Weighted cluster bounds for the Kondo lattice model on a branched chain with three sites per cell at n = 1

Spin-½ electrons move on an infinite one-dimensional lattice with sites A, B and C in each cell. Each site i also has a localized spin ½, labelled i′. Each cell's bonds, with the far end's cell offset in brackets, are of two types:
  α: A–C, B–C
  β: C–C(1)
Coordination numbers are 1 for A and B, and 4 for C.

  H = −Σ_bonds t T_ij + Σ_sites J_K S_i·S_i′,

with T_ij = Σ_σ (c†_iσ c_jσ + h.c.) and S_i the spin at i. Here t = 1 and J_K = −2. There is n = 1 electron per site, and e is the ground-state energy per site. How well do clusters of 2 to 5 sites, and stars, bound e from below?

Bounds are rounded outwards (lower ones down, upper ones up), and levels are rounded down unless marked “about”. Gaps and percentages come from the printed numbers.

Single bonds. Sharing each site's terms equally among its bonds writes H as a sum of two-site operators h.
  α, 2 per cell (1 = A, 2 = C): h = −T_12 − 2 S_1·S_1′ − 0.5 S_2·S_2′. With N = 0 to 4 electrons the lowest levels are 0, −0.3125 − 0.0625√265 ≥ −1.3300, −2.1783, −0.3125 − 0.0625√265 ≥ −1.3300 and 0.
  β, 1 per cell (1 = C, 2 = C): h = −T_12 − 0.5(S_1·S_1′ + S_2·S_2′). The levels are 0, −1.125, −2.0373, −1.125 and 0.
The minima add, so e ≥ [2 × (−2.1783) − 2.0373]/3 = −2.1313.

Stars. Give each site its own terms and half of each of its bonds. Its neighbours then enter through a single orbital 2, with hopping ½√(Σt²).
  A and B: Σt² = 1², so h = −0.5 T_12 − 2 S_1·S_1′, with lowest levels 0, −0.25 − 0.25√5 ≥ −0.8091, 0.25 − 0.25√33 ≥ −1.1862, −0.25 − 0.25√5 ≥ −0.8091 and 0 for N = 0 to 4.
  C: Σt² = 4 × 1², so h = −T_12 − 2 S_1·S_1′, with lowest levels 0, −0.25 − 0.25√17 ≥ −1.2808, −2.1237, −0.25 − 0.25√17 ≥ −1.2808 and 0 for N = 0 to 4.
So e ≥ [2 × (−1.1862) − 2.1237]/3 = −1.4987.

Upper bounds come from trial states. Uncorrelated sites, filled at random so as to minimize just the on-site terms, have energy −0.5. A Fermi sea among frozen local spins (hardly any net spin) gives e ≤ −1.2802. Matrix-product states of bond dimension 16, 40 and 100 give e ≤ −1.2917, −1.2994 and −1.3003. A gap is the distance from a lower bound to −1.3003, relative to the energy −0.5 + 1.3003 = 0.8003 gained over the uncorrelated sites.

Anderson's clusters. Averaging a ground state over the lattice's symmetries keeps its energy and gives equivalent terms equal means. The equivalent sites are A ~ B. So if a cluster operator h has the same total coefficient, for each type of term, as one cell of H, then 3e = ⟨h⟩, which is at least the lowest level λ of h over all sectors of particle number and Sᶻ. Particle–hole symmetry makes a chemical potential unnecessary. A cluster's means refer to the lowest state of h, or to a mixture if there are several. The table gives the lower bound on e when each total is shared equally, and when the shares are optimized. Sites are named by position, so B1 is site B of cell 1.
row | sites | shape | bonds | largest sector | equal weights | optimized | gap | seconds
(a) | A0 C0 C1 | path | 1α 1β | 56 | −1.7059 | −1.6730 | 47% | <0.1
(b) | A0 B0 C0 C1 | star | 2α 1β | 346 | −1.4650 | −1.4355 | 17% | 0.2
(c) | A0 B0 C0 A1 C1 | tree | 3α 1β | 2252 | −1.4843 | −1.4272 | 16% | 3
(d) | C0 A1 B1 C1 C2 | star | 2α 2β | 2252 | −1.3836 | −1.3219 | 2.7% | 1
With equal weights (c) loses to some smaller cluster.

Number the sites as listed, from 1. Row (a) has bonds α 12, β 23. Its optimized weights round to
  h = −2 T_12 − T_23 − 4 S_1·S_1′ − 2 S_2·S_2′.
With 0, 1, 2, … electrons the lowest levels are about 0.00, −2.92, −4.91, −5.019, −4.91, −2.92, 0.00. The proved minimum gives e ≥ −5.0189/3 ≥ −1.6730.

Row (b) has bonds α 13 23, β 34. Its optimized weights round to
  h = −2(T_13 + T_23)/2 − T_34 − 4(S_1·S_1′ + S_2·S_2′)/2 − 2 S_3·S_3′.
The levels are about 0.00, −2.16, −3.72, −4.17, −4.306, −4.17, −3.72, −2.16, 0.00. The proved minimum gives e ≥ −4.3064/3 ≥ −1.4355.

Row (c) has bonds α 13 23 45, β 35. Its optimized weights round to
  h = −1.94(T_13 + T_23)/2 − 0.06 T_45 − T_35 − 4(S_1·S_1′ + S_2·S_2′)/2 − 1.99 S_3·S_3′ − 0.01 S_5·S_5′.
The levels are about 0.00, −2.13, −3.66, −4.10, −4.261, −4.281, −4.261, −4.10, −3.66, −2.13, 0.00. The proved minimum gives e ≥ −4.2815/3 ≥ −1.4272.

Row (d) has bonds α 24 34, β 14 45. In its certificate, h is the sum over rows of the coefficient times the average of the operators.
operators | equal share | mean at equal shares (uncertified) | optimized coefficient, rounded
S_i·S_i′ on C, total −2:
  S_1·S_1′, S_5·S_5′ | 2/3 | 0.22 | 0
  S_4·S_4′ | 1/3 | 0.07 | −2
The terms that leave no choice add −2(T_24 + T_34)/2 − (T_14 + T_45)/2 − 4(S_2·S_2′ + S_3·S_3′)/2.
The levels are about 0.00, −2.04, −3.47, −3.89, −3.966, −3.966, −3.966, −3.89, −3.47, −2.04, 0.00. The proved minimum gives e ≥ −3.9657/3 = −1.3219. Equal weights let ⟨S_1·S_1′⟩ exceed ⟨S_4·S_4′⟩ by 0.15, and the optimum brings both to about 0.10.

Reweighting (d) gains 0.0617, or 74% of its gap at equal weights.

The gap 0.0216 of (d) splits among the terms of H by the difference of their uncertified means:
term | coefficient per site | mean in the bound | in the best trial state | part of the gap
T_ij on α bonds | −2/3 | 1.1455 | 1.1883 | −0.0285
T_ij on β bonds | −1/3 | 0.7260 | 0.6064 | 0.0399
S_i·S_i′ on A and B | −4/3 | 0.1886 | 0.1805 | 0.0108
S_i·S_i′ on C | −2/3 | 0.0972 | 0.0980 | −0.0005
These approximate parts add up to 0.0217.

Result: −1.3219 ≤ e ≤ −1.3003, a gap of 2.7%. The lower bound comes from row (d), as worked above. The best mean-field energy found, −1.2802, is too high by 0.0201 to 0.0417.